Li₂⁵⁺ at a bond length of 4, lowest δg state: a lower bound from the local energy, built term by term

An electron moves around two fixed nuclei on the z axis: A, of charge 3, at z = −2, and B, of charge 3, at z = 2. Its distances are a from A and b from B. E is the lowest level with angular momentum 2 about the z axis. In atomic units, without the constant Coulomb energy between A and B,
  H = −∇²/2 + V, with V = −3/a − 3/b.
A large variational calculation gives E ≈ −1.228406 (computed), and the continuum for this symmetry starts at 0. The task is to prove a lower bound without a basis set.

Use the prolate spheroidal coordinates λ = (a + b)/4 and μ = (a − b)/4, and let p = λ² − μ², so that λ ≥ 1, −1 ≤ μ ≤ 1 and V = −3λ/p. The lowest state is unique and has no nodes beyond those that its symmetry forces, so it is χ times a function of λ and μ that is even in μ, where χ = (x + iy)². As ∇²χ = 0, ∇²(χf) = χΔf, where Δf = ∇²f + 2∇χ·∇f/χ. Then
  |∇λ|² = (λ² − 1)/(4p), |∇μ|² = (1 − μ²)/(4p), ∇λ·∇μ = 0, Δλ = 3λ/(2p), Δμ = −3μ/(2p).

The local energy of φ = χ exp(−S) is
  W = Hφ/φ = V + ΔS/2 − |∇S|²/2.
For any state ψ of this form, integration by parts gives ⟨ψ|H − W|ψ⟩ = ∫|∇ψ − ψ∇φ/φ|²/2 ≥ 0, so E ≥ inf W (Barta's inequality). Here S must be finite inside the region. It may have cusps, but no kink across a surface, which would add a delta function to W. W is concave in the coefficients of S, so optimizing them is a convex problem with one constraint for each configuration, and only a few constraints are active. Adding a multiple of f to S changes W at the rate Δf/2 − ∇S·∇f. It can raise the best bound by at most its coefficient times the sum of these rates, weighted by the active constraints' Lagrange multipliers. Limits are for ε → 0⁺. Where W diverges, the constraint is that its leading coefficient is not negative, and the rates are those of that coefficient. The rates use the printed coefficients. Multipliers and optimized values are only computed. The multipliers add up to 1, apart from those where W diverges, and negligible ones are left out. “Proved” means that W ≥ the bound, with its denominators cleared, was verified rigorously for all configurations by Bernstein subdivision. Proved bounds are rounded down, and the gaps and their percentages come from the bounds and E as printed.

Start with S = αλ, for which
  W = −α²(λ² − 1)/(8p) + 3(α − 4)λ/(4p).
With α = 4, E ≥ −2 is proved, which leaves a gap of 0.77 to the computed E.
At the optimum, the active constraints are:
  (1) λ = 3, μ = 1 (on the axis, 4.0 from B): W = −α²/8 + 9α/32 − 9/8, multiplier 1
  (2) λ = 1 + ε, μ = 1 (at B): εW → 3α/8 − 3/2, multiplier 1.9

Each new term comes from a scan of simple ones, with constants sized from the variational wave function. Every candidate in turn is added, with all the coefficients roughly optimized, and one is picked by how much of the gap it closes, with a penalty for a long Δf. The other candidates shown are sampled afterwards, favouring those that gain, but leaving out any that beat it or nearly tie. Pairs of the candidates shown are tried too, though some may be skipped. A pair is kept only if it looks clearly better than those tried that include the term picked and have no tiny coefficient. The search also tries dropping a term that it added earlier, or changing any constant in it. These tries are reported only when they are adopted.

Round 1. About 13 candidates are tried for a term βf, including these:
  f = λμ², Δf = (λ − 4λμ²)/(2p).
  f = ln(λ² + μ²), Δf = (2 + 5λ² + 5μ²)/(2(λ² + μ²)²).
  f = μ⁴, Δf = 3(μ² − 3μ⁴)/p.
  f = 1/λ², Δf = −3(1/λ⁴ + 1/λ²)/(2p).
  f = λ/(5 + λ), Δf = (6λ/(5 + λ) + 2(1 − 4λ²)/(5 + λ)² + 2(λ³ − λ)/(5 + λ)³)/(4p).
  f = μ⁶, Δf = 3(5μ⁴ − 11μ⁶)/(2p).
  f = μ², Δf = (1 − 7μ²)/(2p).
With all the coefficients optimized again:
  f | rates at (1), (2) | weighted sum | best β | bound
  λμ² | −1.3, −0.38 | −2.0 | −1.0 | −1.35
  ln(λ² + μ²) | −0.47, 0 | −0.47 | no gain (meaning under about 1% of what is left to gain)
  μ⁴ | −0.38, −1.5 | −3.2 | −0.75 | −1.35
  1/λ² | 0.063, −0.75 | −1.4 | no gain
  λ/(5 + λ) | −0.059, 0.052 | 0.040 | no gain
  μ⁶ | −0.56, −2.3 | −4.9 | −0.69 | −1.42
  μ² | −0.19, −0.75 | −1.6 | −0.82 | −1.25
Keep μ², so that S = αλ + βμ².
With β = −0.8 and α = 2.8, E ≥ −1.2471 is proved, which leaves a gap of 0.019.
At the optimum, the active constraint is:
  (1) λ = 1.67, μ = 0.47 (2.4 from B): multiplier 1

Round 2. About 12 candidates are tried for a term γf, including these:
  f = 1/λ, Δf = −(1/λ³ + 2/λ)/(2p).
  f = λμ².
  f = μ⁴.
  f = ln(λ² + μ²).
  f = λ/(2 + λ), Δf = (6λ/(2 + λ) + 2(1 − 4λ²)/(2 + λ)² + 2(λ³ − λ)/(2 + λ)³)/(4p).
With all the coefficients optimized again:
  f | rate at (1) | best γ | bound
  1/λ | 0.037 | 0.23 | −1.2385
  λμ² | 0.00074 | no gain
  μ⁴ | 0.067 | 0.068 | −1.2424
  ln(λ² + μ²) | −0.053 | −0.16 | −1.2388
  λ/(2 + λ) | −0.0070 | −1.9 | −1.2338
Keep λ/(2 + λ), so that S = αλ + βμ² + γλ/(2 + λ).
With γ = −1.86, β = −0.8 and α = 3.065, E ≥ −1.234 is proved, which leaves a gap of 0.0056.
At the optimum, the active constraints are:
  (1) λ = 1.5, μ = 0.47 (2.1 from B): multiplier 0.71
  (2) λ = 2.56, μ = 0.47 (4.2 from B): multiplier 0.29

Round 3. About 7 candidates are tried for a term δf, including these:
  f = 1/λ².
  f = λ², Δf = (7λ² − 1)/(2p). It makes ε²W → −δ²/2 at λ = 1/ε + 1, μ = 0, so δ = 0.
  f = μ⁶.
  f = λμ².
  f = ln(λ² + μ²).
  f = μ⁴.
With all the coefficients optimized again:
  f | rates at (1), (2) | weighted sum | best δ | bound
  1/λ² | 0.015, 0.055 | 0.027 | 0.0052 | −1.2337
  μ⁶ | 0.056, 0.018 | 0.045 | 0.040 | −1.2321
  λμ² | 0.0294, −0.0724 | −0.00012 | no gain
  ln(λ² + μ²) | 0.099, −0.28 | −0.011 | −0.042 | −1.2336
  μ⁴ | 0.085, 0.027 | 0.068 | 0.066 | −1.2294
Keep μ⁴, so that S = αλ + βμ² + γλ/(2 + λ) + δμ⁴.
With δ = 0.066, γ = −1.88, β = −0.8141 and α = 3.0595, E ≥ −1.22939 is proved, which leaves a gap of 0.00098.
At the optimum, the active constraints are:
  (1) λ = 1.5, μ = 0.4 (2.2 from B): multiplier 0.69
  (2) λ = 2.6, μ = 0.4 (4.4 from B): multiplier 0.28
  (3) λ = 1.5, μ = 1 (on the axis, 1.0 from B): multiplier 0.03
Constraint (3) lies on μ = 1, where
  W = 3γλ/(4(2 + λ)(λ² − 1)) − γ/(4(2 + λ)²) − 3γλ²/(4(2 + λ)²(λ² − 1)) + γλ/(4(2 + λ)³) − 3(β + 2δ)/(2(λ² − 1)) + 3(α − 4)λ/(4(λ² − 1)) − (α + γ/(2 + λ) − γλ/(2 + λ)²)²/8.

Round 4. About 6 candidates are tried for a term ηf, including these:
  f = ln(λ² + μ²).
  f = λμ².
  f = 1/λ².
  f = λ². It makes ε²W → −η²/2 at λ = 1/ε + 1, μ = 0, so η = 0.
  f = 1/λ.
  f = μ⁶.
With all the coefficients optimized again:
  f | rates at (1), (2), (3) | weighted sum | best η | bound
  ln(λ² + μ²) | 0.114, −0.279, −0.203 | −0.0056 | no gain
  λμ² | 0.0752, −0.0232, −1.59 | −0.0023 | no gain
  1/λ² | 0.014, 0.052, 0.023 | 0.025 | 0.0053 | −1.22928
  1/λ | −0.012, 0.062, −0.020 | 0.0085 | 0.017 | −1.22929
  μ⁶ | 0.034, 0.011, −3.6 | −0.081 | −0.015 | −1.22857
Keep μ⁶, so that S = αλ + βμ² + γλ/(2 + λ) + δμ⁴ + ημ⁶.
With η = −0.015, δ = 0.087, γ = −1.882, β = −0.816 and α = 3.05824, E ≥ −1.228577 is proved, which leaves a gap of 0.00017.

In all, S = 3.05824λ − 0.816μ² − 1.882λ/(2 + λ) + 0.087μ⁴ − 0.015μ⁶
gives E ≥ −1.228577. The gap is 0.022% of the first one, and 0.014% of the binding energy. Optimized, all the terms give −1.228571, and leaving out one that was added earlier would give:
  without μ²: −1.305
  without λ/(2 + λ): −1.2416
  without μ⁴: −1.2321